Delsarte–Yudin and Cohn–Woo three-point bounds for 87 particles on the sphere S¹⁴ with the Riesz repulsion 1/r²

N = 87 classical particles lie on the unit sphere in ℝ¹⁵, and r is the chord between two. The energy E sums 1/r² over all 3741 pairs, and E₀ is its minimum.

Bounds are rounded outwards (lower ones down, upper ones up) after allowing for numerical error, which can move even a round value. The percentages that pairs and triples leave or close come from the printed bounds.

With t = x·y = 1 − r²/2, a pair has f(t) = 1/(2 − 2t). The zonal polynomials of S¹⁴ are P₁ = t, P₂ = (15t² − 1)/14, P₃ = (17t³ − 3t)/14, P₄ = (323t⁴ − 102t² + 3)/224, … By the addition theorem, each structure factor S_k = 1 + (2/87) Σ_pairs P_k(t) is a sum of squares. For h = Σ c_k P_k,
E = 3784.5 c₀ − 43.5 h(1) + Σ_pairs (f − h) + 43.5 Σ_(k≥1) c_k S_k,
so E₀ ≥ 3784.5 c₀ − 43.5 h(1) if h ≤ f and c₁, c₂, … ≥ 0.

Where should h touch f? The uniform moments are ⟨t^j⟩ = 0, 1/15, 0, 1/85, … If S₁ to S_m vanished, a particle's 86 partners would have Σ t^j = 87⟨t^j⟩ − 1 = −1, 24/5, −1, 2/85, … up to j = m. Rule m, the Gauss or Radau quadrature for these sums, puts w partners at each root t of a polynomial. As f's derivatives are nonnegative, its Hermite interpolant there is an h ≤ f. Each has c_k ≥ 0, and proves E₀ ≥ 43.5 Σ w f. The last column is the rule's own 1 + Σ w P_(m+1)(t), which no real configuration can make negative. All entries are calculated from the unrounded t and w.
m | polynomial | t (w) | f(t) | lower bound | S_(m+1)
1 | 86t + 1 | −0.012 (86) | 0.4943 | 1848.9 | −5.1
2 | (t + 1)(425t − 19) | −1 (4.64), 0.045 (81.36) | 0.2500, 0.5234 | 1902.8 | −4.4
3 | 355t² + 70t − 19 | −0.350 (28.13), 0.153 (57.87) | 0.3704, 0.5902 | 1939.01 | 0.62
At m = 4 the rule needs w = −0.92 at t = −1. Rule 3 has S₅ = 1.5, S₆ = 1.1, S₇ = 0.79, S₈ = 0.96, S₉ = 1.1, and nothing negative up to k = 16, so by duality those degrees add nothing.

For an explicit h of degree 3, round the nodes to −0.35, −0.35, 0.15, 0.15 (doubled where h is tangent). Calculated unrounded and shown to 5 decimals, f's divided differences are
order 0: 0.37037, 0.37037, 0.58824, 0.58824
order 1: 0.27435, 0.43573, 0.69204
order 2: 0.32276, 0.51262
order 3: 0.37972
h = 0.37037 + 0.27435(t + 0.35) + 0.32276(t + 0.35)² + 0.37972(t + 0.35)²(t − 0.15)
= 0.49895 + 0.50693t + 0.53161t² + 0.37972t³
= 0.53439 + 0.57394 P₁ + 0.49617 P₂ + 0.31271 P₃.
Here f − h = (t + 0.35)²(t − 0.15)² f⁽⁴⁾(ξ)/24 ≥ 0, h(1) = 1.91721 and E₀ ≥ 1939.0.

Could real particles follow rule 3? Call its shells A, B. The polynomials ℓ_a = Σ ℓ_ak P_k that are 1 on shell a and 0 on the others are 0.304 − 1.9882 P₁, 0.696 + 1.9882 P₁. Sums of their products would be uniform averages, so a pair in shell c, at t, would carry 87 Σ ℓ_ak ℓ_bk P_k(t)/n_k − ℓ_a(1)δ_bc − ℓ_b(1)δ_ac triangles with the other sides a and b, where n_k = 1, 15 counts harmonics. The table uses the unrounded t and ℓ.
ab on c | Gram determinant | count
AA on A | 0.547 | 3.381
AB on A | 0.769 | 23.749
BB on A | 0.814 | 34.121
AA on B | 0.769 | 11.544
AB on B | 0.814 | 16.586
BB on B | 0.937 | 40.284
The counts aren't all integers. About one particle, each of its B partners would see others at azimuthal cosines −0.382 (×16.586), 0.133 (×40.284), so (from the unrounded values) their structure factors on S¹³ would start 0, 0, 0.21, 0.87, 1.45, 1.03.

For three distinct particles x, y, z let u = x·y, v = x·z, p = y·z − uv and q = (1 − u²)(1 − v²). The zonal polynomials of the azimuths about x become Q₀ = 1, Q₁ = p, Q₂ = (14p² − q)/13, Q₃ = (16p³ − 3pq)/13, Q₄ = (96p⁴ − 32p²q + q²)/65, Q₅ = (24p⁵ − 12p³q + pq²)/13, … Averaged over triples, M_k[i, j] = 85⟨u^i v^j Q_k⟩ + ⟨u^(i+j) (1 − u²)^k⟩ is positive semidefinite, by the same addition theorem, and the Gram determinant requires q ≥ p². A semidefinite program adds this up to total degree D, and interval arithmetic verifies its bound.
D | moments | nearest shells t (w) with w > 0.06, uncertified | lower bound | seconds
6 | 22 | −0.35 (28.1), 0.15 (57.9) | no gain | 0.2
8 | 40 | −0.35 (28.1), 0.15 (57.9) | no gain | 0.3
10 | 66 | −0.35 (28.1), 0.15 (57.9) | no gain | 0.7
12 | 101 | −0.35 (28.1), 0.15 (57.9) | no gain | 1.4

The best of 579 numerical descents has, numerically, 87 inequivalent sites, with t from −0.533 to 0.291. Its verified energy gives 1939.01 ≤ E₀ ≤ 1941.01. Random positions average 2026.38, so the correlation energy (the amount that the upper bound saves) is 85.37. Pairs alone leave 2.3% of the correlation energy. Triples close 0% of that at D = 6, 0% at D = 8, 0% at D = 10 and 0% at D = 12, leaving 2.3%.